Randomly cut springs in a harmonic two-sublattice bcc lattice: the zero-point energy

Atoms of mass 1 (A) and 3 (B) on the infinite two-sublattice bcc lattice (A sites at the corners of cubes and B sites at their centres) have one displacement x each. An A site (1/2 of all) has 8 neighbours, and a B site has 8 neighbours. A bond costs ½K(x_i − x_j)², with K = 1, and each site has a tether ½x². Independently, with probability 1/2, each bond is removed.
Bound the quantum ground-state energy per atom, e, with ħ = 1.

Bounds and ranges, including those in percent, are rounded outwards (lower ends down, upper ends up). Gaps and other percentages come from the printed bounds.

Let ξ = 1 or 0 be the factor on a bond's stiffness, so that ξ_k = ⟨ξᵏ⟩ = 1/2 for every k ≥ 1. With D the force-constant matrix in mass-weighted coordinates, e = ½ tr √D per atom. This is 1.16753 to 1.16754 if every ξ = 1, and 0.39433 to 0.39434 if every ξ = 0. It is jointly concave in the ξ's and, as a trace norm, jointly convex in their square roots. By Jensen's inequality, the uniform crystal with ξ = 1/2 gives e ≤ 0.873, and that with ξ = 1/4 = ⟨√ξ⟩² gives e ≥ 0.678. Raising one ξ lowers D^(−1/2), and with it the slope of e in any other, so e is also concave in the probability. Two pure domains thus give e ≥ 1/2 × 1.16753 + 1/2 × 0.39433 ≥ 0.780.

At most μ₀ = 1 mode per atom can have ω > 0. The moments μ_k = tr Dᵏ per atom are sums over closed walks on the springs. Staying on one has the weight K(1/m_i + 1/m_j), and stepping to another at the same atom ±K/m (a tether is a spring with one end fixed). Using one bond j times brings a factor ξ_j:
μ₁ = 2/3 + (16/3)ξ₁ = 10/3
μ₂ = 5/9 + (80/9)ξ₁ + (64/9)ξ₂ + (280/9)ξ₁² = 49/3
μ₃ = 14/27 + (112/9)ξ₁ + (160/9)ξ₂ + (784/9)ξ₁² + (256/27)ξ₃ + (1120/9)ξ₁ξ₂ + (1568/9)ξ₁³ = 2566/27
μ₄ = 41/81 + (1312/81)ξ₁ + 32ξ₂ + (4592/27)ξ₁² + (2560/81)ξ₃ + 448ξ₁ξ₂ + (18368/27)ξ₁³ + (1024/81)ξ₄ + (17920/81)ξ₁ξ₃ + (3752/27)ξ₂² + (12208/9)ξ₁²ξ₂ + (23248/27)ξ₁⁴ = 16192/27

Now 2e sums ω over the modes, and μ_k sums ω²ᵏ. By Hölder's inequality, e ≤ ½√(μ₀μ₁) ≤ 0.9129 and e ≥ ½√(μ₁³/μ₂) ≥ 0.7529. Polynomials that are nonnegative for ω ≥ 0 and have no odd power beyond ω, summed over the modes, do better:
(ω − 1.5)²(ω − 2.5)²(ω² + 8ω + 19.75) = ω⁶ − 20.75ω⁴ + 238.1875ω² − 480ω + 277.734375 ≥ 0, so 960e ≤ 277.734375μ₀ + 238.1875μ₁ − 20.75μ₂ + μ₃, or e ≤ 0.8624.
ω(ω − 1.5)²(ω − 2.5)²(316ω³ + 2528ω² + 7201ω + 7680) = 316ω⁸ − 5597ω⁶ + 36387.25ω⁴ − 129135.9375ω² + 108000ω ≥ 0, so 216000e ≥ 129135.9375μ₁ − 36387.25μ₂ + 5597μ₃ − 316μ₄, or e ≥ 0.8265.

Such polynomials with n double roots need the moments up to μ_2n, and the best roots are Gauss nodes. The moments are exact, from an expansion in the fluctuations of ξ with the listed number of terms.
n | μ_2n/μ_(2n−1) | terms | e ≥ | e ≤ | gap/upper bound | seconds from n − 1 to n
2 | 6.31 | 942 | 0.827 | 0.861 | 3.9% | 0.004
3 | 6.89 | 16254 | 0.8480 | 0.8560 | 0.93% | 0.03
4 | 7.31 | 272270 | 0.85232 | 0.85521 | 0.34% | 0.6
In all, 0.85232 ≤ e ≤ 0.85521.

The random mixture lies 9.1% to 9.6% above two pure domains. At other probabilities, with n = 3:
probability | μ₁ | μ₂ | e ≥ | e ≤ | excess over domains
0.1 | 82/15 | 1807/45 | 1.1091 | 1.1124 | 1.7% to 2.1%
0.25 | 14/3 | 541/18 | 1.0190 | 1.0233 | 4.5% to 5.1%
0.75 | 2 | 6.5 | 0.6406 | 0.6535 | 9.0% to 11.3%
0.9 | 1.2 | 37/15 | 0.4949 | 0.5066 | 4.9% to 7.5%